The magnetization curve of the spin-½ Heisenberg isosceles triangular tube

Each cell n ∈ ℤ has spins aₙ, bₙ and cₙ of length ½ (ħ = 1), and

H = H₀ − h Sᶻ_total, with H₀ = Σₙ [aₙ·aₙ₊₁ + bₙ·bₙ₊₁ + cₙ·cₙ₊₁ + 1.5 (aₙ·bₙ + bₙ·cₙ) − aₙ·cₙ].

Bound M, the ground state's Sᶻ per cell, for h ≥ 0.

Bounds on energies, M and h are rounded outwards (lower ones down, upper ones up). Widths come from the printed bounds.

Let e(h) be the ground-state energy per cell. At h = 2.4, the translates of

K = a₂·a₃ + b₁·b₂ + c₁·c₂ + 1.5 a₂·b₂ + 0.25 b₁·c₁ + 1.25 b₂·c₂ − a₂·c₂ − 1.75 aᶻ₂ − 0.65 aᶻ₃ − 0.5 bᶻ₁ − 1.9 bᶻ₂ − cᶻ₁ − 1.4 cᶻ₂

add up to H. The lowest sectors of K begin at −3.165 for total Sᶻ = 0 (20 states), −3.4353 for 1 (15), −3.393 for 2 (6) and −2.35 for 3 (1). So e(2.4) ≥ −3.436.

Below, L ≤ e comes in the same way from clusters of up to ten spins, with the best added operator that cancels between translates. These are separate certificates, which are not printed, and L(2.4) = −3.226 improves on the bound from K. A matrix-product state with ⟨H₀⟩ ≤ ε and magnetization m (both rounded safely) gives e ≤ U = ε − hm, rounded up. Reversing all spins shows that M ≥ 0 for h > 0. A ground state at h is a trial state at h′, so (h′ − h)M ≤ U(h) − L(h′), and the best h′ on each side gives the last column. A cluster certificate proves M = 1.5 for h > 4.251.

h | ε | m | U | L | proved M
0 | −2.4244 | 0 | −2.4244 | −2.5 | within ±0.14
0.4 | −2.4107 | 0.0631 | −2.4359 | −2.504 | 0 to 0.24
0.8 | −2.3474 | 0.1665 | −2.4806 | −2.531 | 0 to 0.36
1.2 | −2.2115 | 0.3015 | −2.5733 | −2.623 | 0.10 to 0.50
1.6 | −1.989 | 0.4597 | −2.7245 | −2.772 | 0.25 to 0.62
2 | −1.8181 | 0.5538 | −2.9257 | −2.972 | 0.38 to 0.76
2.4 | −1.4585 | 0.7175 | −3.1805 | −3.226 | 0.52 to 0.92
2.8 | −1.0598 | 0.871 | −3.4986 | −3.546 | 0.68 to 1.05
3.2 | −0.6442 | 1.0097 | −3.8752 | −3.916 | 0.82 to 1.20
3.6 | −0.2135 | 1.1364 | −4.3045 | −4.356 | 0.97 to 1.31
4 | 0.3343 | 1.2802 | −4.7865 | −4.83 | 1.08 to 1.41
4.4 | 1.25 | 1.5 | −5.35 | −5.35 | 1.5

The trial magnetization rises at every step of this grid until it saturates.

At h = 2, the rows 1.6 and 2.4 give (−2.772 + 2.9257)/0.4 ≤ M ≤ (−2.9257 + 3.226)/0.4. That interval depends on the cluster (a run of sites in the order a₁, b₁, c₁, a₂, …) as follows.

best of up to three clusters of each length, by the sum of both L | L(1.6) | L(2.4) | M(2) | width, as a part of saturation | time
a₁…c₂ | −2.992 | −3.392 | 0 to 1.17 | 78% | 0.1 s
a₁…a₃ | −2.889 | −3.33 | 0.09 to 1.02 | 62% | 0.3 s
a₁…b₃ | −2.835 | −3.26 | 0.22 to 0.84 | 41% | 0.6 s
a₁…c₃ | −2.804 | −3.237 | 0.30 to 0.78 | 32% | 1 s
first table (up to 10 spins) | −2.772 | −3.226 | 0.38 to 0.76 | 25% | 14 s

The rounded table can't prove an exactly flat plateau, but it limits how wide one can be. A state of magnetization M has ⟨H₀⟩ ≥ L + hM for every row of the first table. To be a ground state it must lie at or below every trial energy, which is possible only between the fields listed here for chosen values of M.

M | ⟨H₀⟩ ≥ | lowest h | highest h
0 | −2.5 | 0 | (−2.3474 + 2.5)/0.1665 ≤ 0.92
1/2 | −1.972 | (−1.972 + 2.2115)/(0.5 − 0.3015) ≥ 1.20 | (−1.4585 + 1.972)/(0.7175 − 0.5) ≤ 2.37
1 | −0.716 | (−0.716 + 1.0598)/(1 − 0.871) ≥ 2.66 | (−0.2135 + 0.716)/(1.1364 − 1) ≤ 3.69